Effective mass along ∇z from the ground state's density, in a hexagonal lattice with space group P6/m

In the infinite continuum, H = −∇² + (∇²√ρ)/√ρ has ground state √ρ, where

ρ = 1 + 0.1 C₁ − 0.15 C₂
C₁ = [cos x + cos y + cos(x − y)] cos z
C₂ = cos(3x − y) + cos(2x − 3y) + cos(x + 2y)

The coordinates are the phases of the reciprocal basis vectors, in which ∇² = ∂x² + ∂x∂y + ∂y² + 1.5∂z². For small k along ∇z the lowest band is φ|k|². Bound φ = m/m*, which is also a mean-field condensate's superfluid fraction at this density.

Bounds are rounded outwards (lower ones down, upper ones up). Percentages come from the printed numbers.

For periodic u, the state √ρ exp(iκ(z + u)) has energy κ²J, where J = ⟨ρ|∇(z + u)|²⟩ is a mean over the cell. The best u is exact to order κ², so φ = min J/1.5. Subdivision and a term-by-term estimate prove 0.25 ≤ ρ ≤ 1.39, so φ ≥ 0.25. By Cauchy–Schwarz, any conserved current also gives a lower bound. A uniform one gives φ ≥ 1/⟨1/ρ⟩ ≥ 0.94, and straight streamlines (Leggett) the mean of each line's harmonic mean, φ ≥ 0.99. At fixed z, ρ averages to 1, so no u(z) improves on φ ≤ 1.

Any u has a residual r = ∇·ρ∇(z + u), and correcting it would lower J by exactly ⟨r (−∇·ρ∇)⁻¹ r⟩. Replacing ρ there by its extremes puts the minimum between J − R/0.25 and J − R/1.39, where R = ⟨r (−∇²)⁻¹ r⟩. These ten waves are needed, with −∇²f = tf:

wave | t | mean square
f₁ = [cos x + cos y + cos(x − y)] sin z | 2.5 | 3/4
f₂ = [cos 2x + cos 2y + cos(2x − 2y)] sin z | 5.5 | 3/4
f₃ = sin 2z | 6 | 1/2
f₄ = [cos x + cos y + cos(x − y)] sin 2z | 7 | 3/4
f₅ = [cos(3x − 2y) + cos(2x + y) + cos(x − 3y)] sin z | 8.5 | 3/4
f₆ = [cos(2x − y) + cos(x − 2y) + cos(x + y)] sin 2z | 9 | 3/4
f₇ = [cos 2x + cos 2y + cos(2x − 2y)] sin 2z | 10 | 3/4
f₈ = [cos 3x + cos 3y + cos(3x − 3y)] sin z | 10.5 | 3/4
f₉ = [cos(4x − 2y) + cos(2x − 4y) + cos(2x + 2y)] sin z | 13.5 | 3/4
f₁₀ = [cos(4x − y) + cos(3x − 4y) + cos(x + 3y)] sin z | 14.5 | 3/4

∇z·∇C₁ = −1.5 f₁ and ∇z·∇C₂ = 0. So u = 0 has r = −0.15 f₁ and R = 0.15²×(3/4)/2.5 ≈ 0.006750, giving 0.9820 ≤ φ ≤ 0.9968, which gains nothing from below. Next vary u in f₁.

−∇·(C₁∇f₁) = (9/4) f₃ + (7/4) f₄ + (9/4) f₆ + (5/4) f₇
−∇·(C₂∇f₁) = (1/4) f₂ + f₅ + (3/2) f₈ + (9/4) f₉ + (5/2) f₁₀

With coefficient c₁, J = 1.5 + 0.225 c₁ + 1.875 c₁². Near its minimum, u = −0.06 f₁ has J ≈ 1.493250 and
r = −0.00225 f₂ + 0.0135 f₃ + 0.0105 f₄ − 0.009 f₅ + 0.0135 f₆ + 0.0075 f₇ − 0.0135 f₈ − 0.02025 f₉ − 0.0225 f₁₀.
Then R ≈ 0.000116 (its largest parts being 23% from f₁₀, 20% from f₉ and 13% from f₆), so 0.99519 ≤ φ ≤ 0.99545. The best u has the symmetry of ∇z·∇ρ, and all such waves up to a cutoff give:

symmetrized waves in u | J/1.5 ≤ | φ ≥ | φ ≤ | width/(1 − φ) | time
2 with t ≤ 2.5 | 0.99551 | 0.99519 | 0.99545 | 5.7% | 0.9 ms
5 with t ≤ 6 | 0.99549 | 0.99521 | 0.99545 | 5.2% | 0.8 ms
11 with t ≤ 10.5 | 0.99546 | 0.99530 | 0.99543 | 2.8% | 0.8 ms
25 with t ≤ 19 | 0.9954103 | 0.9954008 | 0.9954086 | 0.17% | 2 ms
56 with t ≤ 32.5 | 0.9954078 | 0.9954055 | 0.9954074 | 0.041% | 2 ms
126 with t ≤ 55 | 0.99540713 | 0.99540689 | 0.99540709 | 0.0044% | 3 ms
283 with t ≤ 94.5 | 0.99540706 | 0.99540703 | 0.99540705 | 0.00044% | 8 ms

So 1.00461414 ≤ m*/m ≤ 1.00461417. Second order in ρ − 1 gives 1 − 0.006750/1.5, which is provably too high, by about 2.0% of 1 − φ. Along ∇x, φ lies in [0.98036, 0.98038], so that direction is heavier.

Changing the modulation gives:

ρ | second order | certified φ
1 + 0.05 C₁ − 0.075 C₂ | 0.99888 | [0.99886, 0.99887]
1 − 0.15 C₂ | 1 | 1
1 + 0.1 C₁ | 0.99550 | [0.99546, 0.99547]